A renormalized lower bound for a spin-½ chain with XZX and ZZ terms

Each site n ∈ ℤ has a spin ½, with Pauli matrices Xₙ, Yₙ, Zₙ, and

H = Σₙ [XₙZₙ₊₁Xₙ₊₂ − ZₙZₙ₊₁].

Bound the ground-state energy per site, e, by consistent marginals that a matrix-product tensor compresses.

Bounds are rounded outwards (lower ones down, upper ones up). Gaps come from the printed numbers.

Take the matrix-product state with A(↑) = [[3, 4], [−4, 5]] and A(↓) = [[12, 0], [0, −8]]. On the entries 11, 12, 22 of a symmetric M, its transfer map M → ΣAMAᵀ is [[153, 24, 16], [−12, −97, 20], [16, −40, 89]], with leading eigenvalue 156.40. Contracting with the left and right fixed points [[0.798, 0.022], [0.022, 0.202]] and [[0.798, −0.022], [−0.022, 0.202]] (shown rounded) gives ⟨XₙZₙ₊₁Xₙ₊₂⟩ = −0.4004 and ⟨ZₙZₙ₊₁⟩ = 0.6611, so e ≤ −1.061. Bond dimension χ = 48 gives e ≤ −1.150. The best product state found has −1.000, which puts the correlation energy at about 0.150. Gaps to −1.150, in brackets below, are fractions of that.

Minimizing the energy over density matrices of a window whose left and right marginals agree gives e ≥ −1.415 on 3 sites (177%), −1.415 on 4 (177%), −1.225 on 5 (50%), −1.216 on 6 (44%), −1.208 on 7 (39%) and −1.208 on 8 (39%), the last in 8 s.

Beyond six sites, keep only ω = (1⊗W⊗1)ρ(1⊗W⊗1)ᵀ, of side 4χ², where W sends the inner spins to the product of their matrices: ↑↑ → [[−7, 32], [−32, 9]], ↑↓ → [[36, −32], [−48, −40]], ↓↑ → [[36, 48], [32, −40]], ↓↓ → [[144, 0], [0, 64]], and so on. If R and L multiply in one more spin's matrix on the right and on the left, the next length's ω′ ⪰ 0 has tr_right ω′ = (1⊗R)ω(1⊗R)ᵀ and tr_left ω′ = (L⊗1)ω(L⊗1)ᵀ. The state is also averaged over the rotation by π about z, which the six-site ρ must respect. The true state meets all these conditions whatever the tensor, so each entry below is a lower bound on e. A column ends when it stalls, closes the gap or grows costly.

sites | side of ρ | the tensor above | a χ = 3 tensor with energy −1.127 | a χ = 4 tensor with energy −1.145
8 | 256 | −1.208 (39%), 0.07 s | −1.208 (39%), 0.2 s | −1.208 (39%), 2 s
12 | 4096 | −1.196 (31%), 0.1 s | −1.182 (21%), 0.8 s | −1.179 (19%), 9 s
16 | 65536 | −1.195 (30%), 0.2 s | −1.178 (19%), 2 s | −1.175 (17%), 17 s
24 | 2²⁴ | −1.195 (30%), 0.4 s | −1.177 (18%), 3 s | −1.173 (15%), 29 s
32 | 2³² | not run | −1.177 (18%), 4 s | not run

Compression leaves a gap of 0.023 at best in this table, 2.5 times smaller than the 0.058 of eight full sites. A random χ = 2 tensor gives −1.213 (42%) on 12 sites. Altogether −1.173 ≤ e ≤ −1.150. The lower bound comes from the table's entry for 24 sites and χ = 4, and the upper from the state with χ = 48, by separate certificates that are not printed.

uncertified mean | optimum on 24 sites, χ = 4 | a trial state of large χ
XₙZₙ₊₁Xₙ₊₂ | −0.6041 | −0.4447
ZₙZₙ₊₁ | 0.5687 | 0.7060